Weighted clusters for the spin-1/2 Heisenberg model on the pendant-spin NbO net, J = (1, 1)

Spins 1/2 sit on the infinite NbO net with one extra site hanging from every site. Its 3D cell has six sites (A1 to A3, B1 to B3), and A2(−1,−1,0) is A2 shifted by (−1,−1,0) cells. Each cell's nine bonds form two symmetry classes:
class 1, J₁ = 1: A1–A2, A1–A2(−1,−1,0), A1–A3(−1,0,0), A1–A3(0,0,1), A2–A3, A2–A3(0,1,1) (making a connected net)
class 2, J₂ = 1: A1–B1, A2–B2, A3–B3 (to the pendant sites, making dimers)
H = Σ J Sᵢ·Sⱼ counts each bond once, with ħ = 1. Bound the ground-state energy per site, e.

Bounds are rounded outwards (lower ones down, upper ones up), and a tiny safety margin can shift even round values. Unless stated otherwise, gaps and percentages come from the printed numbers.

Let c₁, c₂ be the means of ⟨S·S⟩ over each class. Then e = c₁ + 0.5 c₂. Adding angular momenta shows 2c₁ + c₂ ≥ −5/4 on a three-arm star (A1, A2, B1, A3(−1,0,0)). Multiplying by 0.5 gives e ≥ −0.6250.

Any state bounds e from above. These repeat a unit along the given cell vectors, perhaps with commuting or disjoint gates on top, so that interval arithmetic can evaluate them on the infinite lattice.
optimized unit | repeated by | e ≤
twelve unentangled spins | (1,1,0) (1,0,1) (0,1,1) | −0.375 + 10⁻⁶
twelve spins with 18 commuting gates exp(−iθSᶻSᶻ), one a bond, in local axes | (1,1,0) (1,0,1) (0,1,1) | −0.4837
two 12-site clusters | (1,2,1) (1,0,1) (1,0,−1) | −0.4666
two 12-site clusters joined by four 4-site gates | (1,2,1) (1,0,1) (1,0,−1) | −0.4834

For Anderson's cluster bound, spread one cell's total couplings, 6 for c₁ and 3 for c₂, over the matching terms in a cluster, to make an operator W. Averaged over its symmetry copies, ⟨W⟩ = 6e in the ground state, so e ≥ λ/6 for its lowest eigenvalue λ. The weights can be tuned, and other terms added with weights that cancel over equivalent places, since neither changes that average. These are six of 43 clusters tried with tuned weights, each the best trade-off of bound and simplicity in its size range, except V, picked as a weaker contrast:
I, A1 with four of its five neighbours: A1, A2(−1,−1,0), A3(−1,0,0), A3(0,0,1), B1
II, a class-2 bond with its four neighbours and two further sites: A1, B1, A2(−1,−1,0), A2, A3(−1,0,0), A3(0,0,1), B3(−1,0,0), B3(0,0,1)
III, A1 with its five neighbours and four further sites: A1, B1, A2, A3(−1,0,0), A3(0,0,1), A2(−1,−1,0), B2, B3(−1,0,0), B3(0,0,1), B2(−1,−1,0)
IV, a class-1 bond with its eight neighbours and three further sites: A1, A2, B1, A3(−1,0,0), A3(0,0,1), B2, A3, A3(0,1,1), A1(1,1,0), A2(−1,−1,0), B1(1,1,0), B3, B3(0,1,1)
V, A1 with four of its five neighbours and eight further sites: A1, A2, A3(−1,0,0), A3(0,0,1), A2(−1,−1,0), A1(1,1,0), A1(−1,−1,0), A1(1,0,1), A1(−1,0,−1), B1(1,1,0), B1(−1,−1,0), B1(1,0,1), B1(−1,0,−1)
VI, a class-2 bond with its four neighbours and ten further sites: A1, B1, A2(−1,−1,0), A2, A3(−1,0,0), A3(0,0,1), B2(−1,−1,0), B2, B3(−1,0,0), B3(0,0,1), A3(−1,−1,0), A3(−1,0,1), A2(−1,0,0), A2(0,−1,0), A2(0,0,1), A2(−1,−1,−1)

The table has certified lower bounds on e, with the number of free weights in brackets. The gap is from a row's best bound to the best trial state's energy, relative to that energy's magnitude, 0.4837.
cluster | sites | bonds by class | equal weights | tuned weights | added pair terms | added four-site terms | gap | seconds
I | 5 | 3+1 | −0.5716 | −0.5716 (1) | −0.5716 (2) | −0.5716 (3) | 18% | <0.1
II | 8 | 4+3 | −0.5940 | −0.5420 (2) | −0.5401 (5) | −0.5401 (12) | 12% | 0.3
III | 10 | 4+5 | −0.5895 | −0.5401 (1) | −0.5401 (2) | none free | 12% | 0.2
IV | 13 | 7+5 | −0.5800 | −0.5315 (7) | −0.5177 (32) | not run | 7.0% | 21
V | 13 | 8+4 | −0.6563 | −0.6552 (1) | −0.6433 (2) | none free | 33% | 1
VI | 16 | 10+5 | −0.5711 | −0.5284 (7) | −0.5163 (38) | not run | 6.7% | 39
On VI, tuned weights close 49% of the gap from −0.5711 and added pair terms 14%. The 10 sites of III beat the 13 of V by 0.1032.

Number the sites of IV from 1 to 13. Each row's terms share its weight evenly.
for | terms | equal weight | mean in a ground state of that W | tuned weight
c₁ | 1–2 | 6/7 | −0.199 | 1.5
c₁ | 1–4, 1–5 | 12/7 | −0.384 | 0.8
c₁ | 1–10 | 6/7 | −0.384 | 0.4
c₁ | 2–7, 2–8 | 12/7 | −0.281 | 2.2
c₁ | 2–9 | 6/7 | −0.281 | 1.1
c₂ | 1–3 | 0.6 | −0.298 | 0.8
c₂ | 2–6 | 0.6 | −0.442 | 1.7
c₂ | 7–12, 8–13 | 1.2 | −0.642 | 0.3
c₂ | 9–11 | 0.6 | −0.642 | 0.2
Equal weights let c₁ be −0.384 on 1–4 but −0.199 on the equivalent 1–2. Tuning gives these two terms the weights 0.40 and 1.5, and both means become −0.299 in a mixture of the tuned W's lowest states. For total Sᶻ = 1/2, 3/2, 5/2, 7/2, 9/2, W's lowest levels are −3.1903, −3.1903, −3.0591, −2.8805, −2.6486, and no other sector goes below the least of them. With these rounded weights, interval Cholesky factorization proves W ≥ −3.1903, so e ≥ −0.5318. The table's −0.5315 comes from a separate certificate, with the weights tuned to seven decimals.

That optimum still tells apart operators that the lattice makes equivalent. Added terms equalize the sets (a), (b) and (c) in turn, each the best of up to four tried, using 14 of the 25 further free weights.
set | added terms | mean just before its turn | weight
(a) | S·S on 1–12, 1–13 | −0.188 | 0.36
(a) | S·S on 3–7, 3–8 | −0.253 | −0.06
(a) | S·S on 4–6, 5–6 | −0.257 | 0.04
(a) | S·S on 7–11, 8–11 | −0.252 | −0.27
(a) | S·S on 9–12, 9–13 | −0.252 | −0.07
(b) | S·S on 1–6 | 0.216 | −0.16
(b) | S·S on 2–3 | 0.208 | 0.06
(b) | S·S on 2–11 | 0.192 | −1.09
(b) | S·S on 2–12, 2–13 | 0.207 | −1
(b) | S·S on 3–4, 3–5 | 0.231 | 0.49
(b) | S·S on 3–10 | 0.234 | 0.42
(b) | S·S on 6–7, 6–8 | 0.223 | 0.55
(b) | S·S on 6–9 | 0.219 | 0.73
(c) | S·S on 1–9 | 0.199 | −0.26
(c) | S·S on 2–10 | 0.193 | −0.19
(c) | S·S on 4–5 | 0.250 | 0.21
(c) | S·S on 7–8 | 0.230 | 0.24
The nine earlier weights are now 1.5, 1.45, 0.69, 1.57, 0.79, 1.23, 1.55, 0.12, 0.1. With this rounding, W ≥ −3.1213, so e ≥ −0.5203, a gain of 0.0115. With unrounded weights, the three steps bring 30%, 49% and 21% of the gain. The table's −0.5177 comes from a separate certificate, with all 32 free weights tuned to seven decimals.

The best lower bound is the table's entry for VI with added pair terms, whose certificate isn't printed. So −0.5163 ≤ e ≤ −0.4837, which is 0.1087 to 0.1413 below the unentangled state's −0.375. Quantum Monte Carlo on 1296 sites at temperature 1/40 gives an uncertified −0.4949 ± 0.0001, 66% of the way from the lower bound to the upper.
uncertified mean | optimum of cluster VI | best trial state | difference × coefficient in e
c₁ | −0.2767 | −0.2636 | 0.0131
c₂ | −0.4791 | −0.4402 | 0.0195
The last column adds up to 0.0326, which is cluster VI's gap.

Retuning cluster IV, without added terms, at other values of J₂ gives these bounds, beside its uncertified means:
J₂ | e ≥ | c₁ | c₂
0.25 | −0.3967 | −0.37 | −0.25
0.5 | −0.4325 | −0.35 | −0.32
0.75 | −0.4776 | −0.33 | −0.40
1.25 | −0.5937 | −0.26 | −0.53
1.5 | −0.6635 | −0.22 | −0.58
2 | −0.8201 | −0.16 | −0.66
Used as a trial state at another J₂, the original ground state has energy e + (0.5 c₂)(J₂ − 1), which can't be below that row's bound. Since e ≤ −0.4837, J₂ = 2 gives c₂ ≥ (−0.8201 + 0.4837)/0.5 ≥ −0.673 and J₂ = 0.25 gives c₂ ≤ (−0.3967 + 0.4837)/(−0.375) ≤ −0.232.